Diffusion coefficient of an exclusion process whose hops depend on four neighbours

Each site of an infinite chain is empty (0) or holds a particle (1). Strings of adjacent sites change at these rates:
001000 ⇌ 000100: 3 both ways
001001 ⇌ 000101: 1 both ways
001010 ⇌ 000110: 1 both ways
001011 ⇌ 000111: 3 both ways
011000 ⇌ 010100: 1 both ways
011001 ⇌ 010101: 1 both ways
011010 ⇌ 010110: 1 both ways
101000 ⇌ 100100: 1 both ways
101001 ⇌ 100101: 1 both ways
101010 ⇌ 100110: 1 both ways
111000 ⇌ 110100: 3 both ways
111011 ⇌ 110111: 1 both ways
In equilibrium the sites are independent, and 0, 1 have probabilities 1/4, 3/4. Particles are conserved, so there is no gap: if nothing else is conserved, hydrodynamics predicts that a wave of small wave number k relaxes at the rate Dk². Bound the Green–Kubo coefficient D.

Bounds are rounded outwards (lower ones down, upper ones up). Percentages come from the printed bounds, and the one after “at least” is rounded down.

The density is 3/4, and the particle number's variance per site is χ = 3/16. By the Varadhan–Spohn formula, Dχ is the infimum of ΣPc(d + δG)². The sum is over the forward moves, of probability P, rate c and particle displacement d, and δG is the change in any weighted count G of local patterns. G = 0 gives Dχ ≤ (3/4096)(3) + (9/4096) + (9/4096) + (27/4096)(3) + (9/4096) + (27/4096) + (27/4096) + (9/4096) + (27/4096) + (27/4096) + (27/4096)(3) + (243/4096) = 279/2048, so D ≤ 93/128.

Upper bounds. Let N count a pattern, with * for any site. Scaling one count optimally removes b²/A, where b = ΣPc·d·δG and A = ΣPc·δG². For G = N(1*11) − N(11*1), the flux Pc, in units of 1/32768, splits by (d, δG) as (1, −1): 1485, (1, 0): 2493, (1, 1): 351, (1, 2): 135. The distinct gains from a pattern of up to 5 sites that contains no 0, alone or less its mirror image:
G | b | A | D ≤
N(1*11) | −27/2048 | 891/16384 | 0.7096
N(1**11) | 27/32768 | 0.06860 | 0.7266
N(1*111) | −405/65536 | 0.04758 | 0.7223
N(1*11) − N(11*1) | −27/1024 | 297/4096 | 0.6755
N(1**11) − N(11**1) | 27/16384 | 0.04913 | 0.7263
N(1*111) − N(111*1) | −405/32768 | 0.06643 | 0.7143
Together, N(1*11) − N(11*1), N(1*111) − N(111*1) and N(1**11) − N(11**1) have A = [[297/4096,891/16384,135/32768], [891/16384,0.06643,0.03013], [135/32768,0.03013,0.04913]] and b = (−27/1024, −405/32768, 27/16384). The weights −A⁻¹b = (0.749, −0.531, 0.229) remove b·A⁻¹b, and give D ≤ 0.6583.

Lower bounds. Take other reversible rates a, of either sign, on the same moves, such that forward minus backward rates in a window equal h(window less its last site) − h(window less its first). Then ΣPa·δG = 0 for every G, and Cauchy–Schwarz gives Dχ ≥ (ΣPad)²/Σ(Pa²/c).
With each rule padded to 6 sites, take a = 6 for 001000→000100, 4 for 001001→000101, 1 for 001010→000110, 2 for 001011→000111, 1 for 011000→010100, −1 for 011001→010101, −1 for 011010→010110, 4 for 101000→100100, 2 for 101001→100101, −1 for 101010→100110, 2 for 111000→110100, 1 for 111011→110111. Then h = 6[**1**] − 2[**1*1] − 5[**11*] + 3[**111] + 2[*1**1] + 3[*1*1*] − 3[*1*11] − 5[*11**] + 3[*111*] + 2[1**1*] − 2[1*1**] − 3[11*1*] + 3[111**], where brackets test a pattern. So Dχ ≥ (27/256)²/(423/2048), and D ≥ 27/94.

Optimizing over all patterns, or all such rates, within a window:
sites | independent choices of a | D ≥ | D ≤ | seconds
2 | – | – | 0.7266 | 0.01
3 | – | – | 0.7266 | <0.01
4 | – | – | 0.6755 | <0.01
5 | – | – | 0.6583 | 0.01
6 | 2 | 0.2880 | 0.5456 | 0.04
7 | – | – | 0.5199 | 0.2
8 | 4 | 0.3355 | 0.5066 | 0.6
10 | 15 | 0.3691 | – | 1

So 0.3691 ≤ D ≤ 0.5066, a width of 27% of the upper bound. The uncorrelated estimate G = 0 is too high by at least 43%. With the same rates at other densities (a on 8 sites, G on 7):
density | bound from G = 0 | D ≥ | D ≤
1/4 | 1.727 | 1.468 | 1.611
1/2 | 1.125 | 0.6886 | 0.9006
9/10 | 0.7410 | 0.6344 | 0.6712
27/28 | 0.8767 | 0.8606 | 0.8648